When do the charges 1 and −3 bind the state (0,1,1)?

An electron in ℝ³ has H = −½Δ − 1/r_A + 3/r_B in atomic units, with A and B fixed R apart. In ξ = (r_A+r_B)/R and η = (r_B−r_A)/R, that state has axial angular momentum m = 1, no node in ξ and one node in η. We enclose the critical distance R* beyond which its energy E is negative.

Bounds are rounded outwards (lower ones down, upper ones up). Gaps and percentages come from the printed bounds, and the last table's shares are rounded down.

Far apart it is A's n = 3 parabolic state with n₁ = 0 and n₂ = 1, and E ≈ −1/18 + 3/R + 27/(2R²), whose first two terms cancel at R = 54. By scaling, a level once bound stays so as R grows. At zero energy, 2r_Ar_B·H splits into X = −∂(ξ²−1)∂ + 1/(ξ²−1) + 2Rξ and Y = −∂(1−η²)∂ + 1/(1−η²) − 4Rη. The state is bound exactly when X's lowest eigenvalue α and Y's second β have α + β < 0.
Put κ² = 4R and x = κ(ξ−1). Expand in Laguerre functions, f = √x e^(−x/2) Σ cₖLₖ⁽¹⁾(x), whose squared norms go as the binomials C(k+1,1). X is the diagonal κ(2k+2) + κ²/2 + ¼, plus D†D with D = x d/dx + ½, minus 0.5κ/(x+2κ). D†D is a sum of squares, Σ ¼C(k+1,1)[k·cₖ₋₁ − (k+2)cₖ₊₁]². The last term is −1/4 plus more squares, since f²x/(x+2κ) is the minimum of (f−d)² + xd²/(2κ) over a second series d with coefficients dₖ. On series Σ (2l+1)uₗPₗ⁽¹⁾(η) of associated Legendre functions, Y has the form Σ C(l+1,2)[(2l+1)(l²+l−4R)uₗ² + 4R(l+2)(uₗ−uₗ₊₁)²]. Dropping squares lowers every eigenvalue, setting coefficients to zero raises it, and the negative pivots of Gaussian elimination count a form's negative eigenvalues. Forms are shown rounded, but their pivots come from the exact ones.

Take κ = 14.8, so R = 54.76, and drop the squares that reach k ≥ 2 or l ≥ 13. X − 138 leaves a tail ≥ 60.3 and
1.12c₀² + 61.44c₁² + 0.25(2c₁)² + 0.25(c₀ − d₀)² + 0.5(c₁ − d₁)² + 0.01689(d₀ − d₁)²,
with the pivots 0.267 (d₀), 1.14 (c₀), 0.516 (d₁), 62.5 (c₁), so α ≥ 138. Y + 138 leaves a tail ≥ 100 and this matrix:
l | diagonal | to l+1 | pivot
1 | 420 | −657.1 | 420
2 | 2160 | −2628 | 1132
3 | 6300 | −6571 | 196
4 | 14220 | −13142 | −205948
5 | 27720 | −22999 | 28559
6 | 49140 | −36799 | 30618
7 | 81480 | −55198 | 37253
8 | 128520 | −78854 | 46732
9 | 194940 | −108425 | 61884
10 | 286440 | −144566 | 96473
11 | 409860 | −187936 | 193225
12 | 334108 | – | 151316
With one negative pivot, β ≥ −138, so R* ≥ 54.76.

Take κ = 15.5, so R = 60.0625, and zero the coefficients with k ≥ 2 or l ≥ 13. X − 153 leaves the form
−1.875c₀² + 58.25c₁² + 0.25(2c₁)² + 0.5c₀² + 0.75(2c₁)² + 0.25(c₀ − d₀)² + 0.5(c₁ − d₁)² + 0.01613(d₀ − d₁)² + 0.04839d₁²,
with the pivots 0.266 (d₀), −1.36 (c₀), 0.564 (d₁), 62.3 (c₁), so α < 153. Y + 153 leaves this matrix:
l | diagonal | to l+1 | pivot
1 | 465 | −720.8 | 465
2 | 2385 | −2883 | 1268
3 | 6930 | −7208 | 374
4 | 15570 | −14415 | −123254
5 | 30195 | −25226 | 31881
6 | 53235 | −40362 | 33274
7 | 87780 | −60543 | 38821
8 | 137700 | −86490 | 43280
9 | 207765 | −118924 | 34924
10 | 303765 | −158565 | −101201
11 | 432630 | −206135 | 681074
12 | 602550 | – | 540161
With 2 negative pivots, β < −153, so R* < 60.0625.

With R tuned, longer cuts close in on R*:
Laguerre terms | Legendre terms | R* ≥ | R* < | gap/R* | time
2 | 3 | 18.6 | none | – | 10 ms
2 | 6 | 40 | 211 | 300% | 10 ms
2 | 9 | 50.5 | 60.1 | 17% | 10 ms
2 | 12 | 56.46 | 57.14 | 1.2% | 10 ms
3 | 15 | 57.09031 | 57.09124 | 0.0016% | 20 ms
4 | 18 | 57.09059 | 57.09118 | 0.0010% | 20 ms
6 | 18 | 57.0911495 | 57.0911510 | 2.6×10⁻⁶% | 30 ms
The estimate 54 was 5.4% too small.

Past 57.1, separation at E < 0 encloses the energy:
R | E | share of −1/18, at least | large-R series
63 | [−0.00554, −0.00529] | 9.5% | −0.00454
74 | [−0.0130, −0.0129] | 23% | −0.0125
91 | [−0.0212, −0.0211] | 37% | −0.0210
110 | [−0.0273, −0.0272] | 48% | −0.0272
170 | [−0.0375, −0.0374] | 67% | −0.0374
290 | [−0.0451, −0.0450] | 81% | −0.0451